Rydberg blockade on an 8×8 array, at detuning Δ = 3

64 atoms sit on a square grid of spacing 1:
  1  2  3  4  5  6  7  8
  9 10 11 12 13 14 15 16
 17 18 19 20 21 22 23 24
 25 26 27 28 29 30 31 32
 33 34 35 36 37 38 39 40
 41 42 43 44 45 46 47 48
 49 50 51 52 53 54 55 56
 57 58 59 60 61 62 63 64
A radius of 1.6 blockades 210 pairs. No such pair may be doubly excited. In units of half the Rabi frequency, H = −Σ σˣᵢ − Δk on the allowed configurations, where k counts excited atoms and Δ = 3. Bound the lowest energy E₀.

Bounds, including those on Hψ/ψ, ⟨k⟩ and the cliques' levels, are rounded outwards (lower ones down, upper ones up). Widths come from the printed bounds.

Keeping the blockade only inside the cliques {1,2,9,10}, {3,4,11,12}, {5,6,13,14}, {7,8,15,16}, {17,18,25,26}, {19,20,27,28}, {21,22,29,30}, {23,24,31,32}, {33,34,41,42}, {35,36,43,44}, {37,38,45,46}, {39,40,47,48}, {49,50,57,58}, {51,52,59,60}, {53,54,61,62}, {55,56,63,64} enlarges the space, which can only lower the energy. Each clique is then a superatom whose drive grows as √size, with lowest level −(3 + √(9 + 4×4))/2 = −4, so E₀ ≥ −16×4 = −64. Keeping it inside the larger parts {1…32} and {33…64}, with 59,925 and 59,925 states, certified diagonalization gives E₀ ≥ −29.384 − 29.384 = −58.768.

Off-diagonal elements are ≤ 0, so E₀ ≥ min Hψ/ψ for any ψ > 0 (Barta). The N(k) configurations with k excitations leave at most F(k) atoms free to be excited. Take ψ = 1ᵏ. Then Hψ/ψ (last column) is lowest for an excited set that leaves the most free:
k | N | F | −k − 3k − F ≥
0 | 1 | 64 | −64
1 | 64 | 60 | −64
2 | 1806 | 56 | −64
3 | 29,708 | 52 | −64
4 | 317,471 | 48 | −64
5 | 2,326,320 | 44 | −64
6 | 12,033,330 | 40 | −64
7 | 44,601,420 | 36 | −64
8 | 119,138,166 | 32 | −64
9 | 229,095,676 | 28 | −64
10 | 314,949,564 | 24 | −64
11 | 305,560,392 | 20 | −64
12 | 204,883,338 | 16 | −64
13 | 91,802,548 | 12 | −64
14 | 25,952,226 | 8 | −64
15 | 4,142,000 | 4 | −64
16 | 281,571 | 0 | −64
So this ψ gives E₀ ≥ −64.00. From above, ψ = 2.2ᵏ weights the rows by N×4.84ᵏ, mostly k = 11 (3.2%), k = 12 (10.5%), k = 13 (22.7%), k = 14 (31.0%), k = 15 (24.0%) and k = 16 (7.9%). The unrounded weights give ⟨k⟩ ≥ 13.831, so E₀ ≤ −(3 + 2/2.2)⟨k⟩ ≤ −54.06.

Now let ψ be any function of k. Barta gives E₀ ≥ −64 if every ratio r(k) = ψ(k+1)/ψ(k) has F(k)r(k) ≤ 64 − 3k − k/r(k−1). Rounding each down:
  r(0) = 64/64 → 1
  r(1) = (64 − 3 − 1/1)/60 → 1
  r(2) = (64 − 6 − 2/1)/56 → 1
  r(3) = (64 − 9 − 3/1)/52 → 1
  then 1, 1, 1, 1, 1, 1, 1, 1, 1, 1, 1, 1
and finally 64 − 48 − 16/1 ≈ 0 ≥ 0. This is a tridiagonal eigenproblem with squared off-diagonals (k+1)F(k) = 64, 120, 168, 208, 240, 264, 280, 288, 288, 280, 264, 240, 208, 168, 120, 64. Rayleigh's upper bound replaces F(k) by its mean (k+1)N(k+1)/N(k), giving 64, 113, 148, 171, 183, 186, 182, 171, 156, 137, 117, 96.6, 75.7, 55.4, 35.9, 17.4.

Barta's and Rayleigh's bounds, each optimized separately, with parameters counted after symmetry and widths relative to the 6.15 that driving provably gains below −48:
  ψ(k), from the two tridiagonal eigenvalues (16 parameters, 0.2 s): [−64.00, −54.15], 160%
The larger parts do better from below, and narrow that to [−58.768, −54.15], 75%.

Elsewhere ψ(k) gives [−13.26, −11.97] at Δ = −4, [−32.01, −25.35] at Δ = 0, [−51.78, −41.56] at Δ = 2 and [−323.17, −320.87] at Δ = 20. For large Δ the ends approach −16Δ − 64/Δ and −16Δ − 17.4/Δ.